Particular solutions in a notched hexagon

The vertices are A(0, 0), B(3, 6), C(9, 1), D(7, 7), E(2, 8) and F(0, 2), anticlockwise. Enclose the lowest eigenvalues of the continuum −∇² with hard walls.

Bounds are rounded outwards (lower ones down, upper ones up), and the relative error ε is rounded up.

In polar coordinates about a corner, with θ = 0 on the next side and continuous across the polygon, write [ν] = J_ν(1.25r) sin νθ. If ν is a multiple of 180°/angle, this vanishes on both adjacent sides. The sum u of the terms below solves −∇²u = 1.25²u exactly, and is fitted to be small on the walls. Every fit starts from an accurate finite-element estimate of the level.

corner | angle | terms | r, θ at (6, 5.5) | value there
A | 26.57° | 0.03[6.776] | 8.139, −20.9° | −0.003
B | 283.24° | 0.24[0.636] + 0.25[1.271] + 0.81[1.907] + 0.93[2.542] + 0.4[3.178] + 0.43[3.813] + 0.15[4.449] | 3.041, 30.3° | 0.973
C | 31.76° | −1.25[5.668] | 5.408, 15.3° | −0.438
D | 119.74° | 1.38[1.503] − 0.72[3.006] | 1.803, 67.6° | 0.748
E | 97.13° | 0.84[1.853] + 0.06[3.707] | 4.717, 76.4° | −0.156
F | 161.57° | −0.63[1.114] − 0.14[2.228] | 6.946, 120.3° | −0.124

side | u at its midpoint, corner by corner | proved bound on its size along the side
AB | −0.028 + 0.364 − 0.093 − 0.186 = 0.057 | 0.066
BC | 0.007 + 0.274 − 0.141 − 0.111 = 0.029 | 0.038
CD | −0.002 − 0.214 + 0.122 + 0.023 = −0.071 | 0.091
DE | 0.0003 + 0.005 + 0.094 − 0.062 ≈ 0.037 | 0.045
EF | 0.006 + 0.014 − 0.304 + 0.256 = −0.028 | 0.037
FA | 0.0183 + 0.2259 − 0.2520 + 0.0111 = 0.0033 | 0.020

On the disc of radius 1.4 about (6, 5.5), the angular mean of u is 1.000 J₀(1.25r), whose square integrates to 1.000²π×1.4²(J₀² + J₁²), with J₀ = 0.369 and J₁ = 0.580 at the rim. So ‖u‖ ≥ 1.70. Then ε = (wall maximum)√area/‖u‖ ≤ 0.091√25.5/1.70 ≤ 0.28, and Moler–Payne puts a level between 1.25²/(1 ± ε), in [1.22, 2.18]. It is λ₁, since finite elements prove λ₂ ≥ 2.64. Longer sums, with the wavenumber refitted, give:

terms | relative error ε | lower | upper | time
24 | 0.058 | 1.52 | 1.72 | 0.3 s
32 | 0.0052 | 1.606 | 1.624 | 0.7 s
40 | 0.0016 | 1.6127 | 1.6180 | 0.9 s
48 | 0.00027 | 1.61492 | 1.61581 | 0.9 s

With one corner left out and all 40 terms placed at the others, ε is 0.99 without B (ν = 0.636), 0.046 without D (ν = 1.503), 0.0019 without A (ν = 6.776), 0.0019 without C (ν = 5.668), 0.0014 without E (ν = 1.853) and 0.00079 without F (ν = 1.114).

Higher levels are enclosed in the same way, and numbered by finite-element bounds on their neighbours.

level | the one before ≤ | the next ≥ | ε, 48 terms | enclosure
2 | 1.62 | 3.39 | 0.0018 | 2.6889 to 2.6987
3 | 2.70 | 4.26 | 0.0022 | 3.481 to 3.497
4 | 3.49 | 5.19 | 0.0045 | 4.340 to 4.380